Ground state of 18 particles with the Coulomb repulsion 1/r on an oblate spheroid

18 identical classical particles lie on the spheroid ρ² + (z/0.5)² = 1 (ρ is the distance from the z axis). Each of the 153 pairs adds v = 1/r, with r the straight-line distance. Enclose the lowest energy E₀ over all configurations.

Bounds, including the cost of any other n, are rounded outwards (lower ones down, upper ones up). Gaps come from the printed bounds, and shares of the gap are rounded so that they add up.

The tangent in r² at r = 1.46 gives v ≥ 1.0273 − 0.16067r² (rounded outwards). All points lie in a ball of squared radius 1, so Σ_pairs r² ≤ 324, and E₀ ≥ 105.1. A regular 18-gon at ρ = 1 has the distances 0.347, 0.684, 1, 1.286, 1.532, 1.732, 1.879, 1.97, 2. Unrounded, they give v = 2.8794, 1.4619, 1.0000, 0.77786, 0.65270, 0.57735, 0.53209, 0.50771, 0.50000, so E₀ ≤ 155.6.

The best of 600 numerical descents (point group D3d), with its particles grouped by place on the meridian, and with distances and energies from the unrounded positions:
particles | ρ | z | azimuths φ (°) | nearest r | Σv within
3 | 0.519 | 0.427 | 60 180 300 | 0.672 | 3.334
12 | 1 | −0.05 to 0.05 | 0 30 60 90 120 150 180 210 240 270 300 330 | 0.519 | 59.809
3 | 0.519 | −0.427 | 0 120 240 | 0.672 | 3.334
Pairs between rows add 33.952 (1 with 2), 8.230 (1 with 3), 33.952 (2 with 3). The total, verified and rounded up, gives E₀ ≤ 142.611.

Let K(x, x′) = Σ_m K_m(s, s′) cos m(φ − φ′), s being the place on the meridian. If each K_m is a positive semidefinite form in a few functions of s, then Σ_ij K, with i = j included, is a sum of squares. Subtracting it and sharing the one-body terms among the pairs gives E₀ ≥ 153 min [v − 2K(x, x′) + W(x) + W(x′)] with W = −K(x, x)/17. With functions adapted to the trial configuration above, a semidefinite program picks K at sampled positions, and the minimum is then bounded rigorously on small cells that cover all positions. Its dual, the relaxed optimum, is a pair distribution that no configuration need have. The table gives its (uncertified) particle count and mean z in zones cut midway between the rows above. Gaps are relative to 18a|v′(a)| = 34.7, with a = 0.519 the median nearest distance.
functions for m = 0, 1, … | relaxed optimum | lower bound | gap | seconds
4 2 1 1 | 0.61 at 0.48, 16.77 at ≈0, 0.62 at −0.48 | 130.6 | 35% | 4.3
5 3 2 1 1 1 | 1.89 at 0.45, 14.23 at ≈0, 1.88 at −0.45 | 138.27 | 13% | 4.6
7 5 4 3 2 2 1 1 | 2.61 at 0.44, 12.78 at ≈0, 2.61 at −0.43 | 141.58 | 3.0% | 5.7
10 7 6 6 5 4 3 2 2 1 1 1 | 3.13 at 0.42, 11.73 at ≈0, 3.14 at −0.42 | 142.537 | 0.21% | 7.8
13 10 10 9 8 7 6 5 4 4 3 2 2 1 1 | 3.16 at 0.42, 11.68 at ≈0, 3.16 at −0.42 | 142.578 | 0.095% | 25

A harmonic costs nothing on a thin ring where its own sum vanishes. On the trial's largest row, the unrounded angles give Σ_ij cos m(φ − φ′) = 0, 0, 0, 0, 0, 0, 0, 0, 0, 0, 0, 144, 0, 0 for m = 1 to 14. Of the best kernel's gap of 0.033 (with shares from unrounded values), 26% is the trial's Σ_ij K, led by m = 0 (24%). Passing from sampled positions to whole cells loses 44%, and the rest is pairs above the minimum.

The number n of particles with |z| < 0.5 cos(5π/16) ≈ 0.278 is 12 in the trial and 11.68 in the best kernel's relaxed optimum. Once n is fixed, pairs with two, one or no particles there can have separate minima. For n = 12 a new kernel gives 66 × 0.935677 + 72 × 0.931348 + 15 × 0.918264 ≥ 142.585. One more kernel is made for n = 0 to 11 together and one for n = 13 to 18 together (58 s in all), and each n takes the best bound from any kernel, the earlier ones included:
n | E, at least
0 to 9 | 142.920
10 | 142.777
11 | 142.628
12 | 142.585
13 | 142.728
14 | 142.872
15 to 18 | 142.990
Every ground state thus has n = 12, and any other n costs at least 0.017 more. In all, 142.585 ≤ E₀ ≤ 142.611, a gap of 0.075% against the tangent's 108%.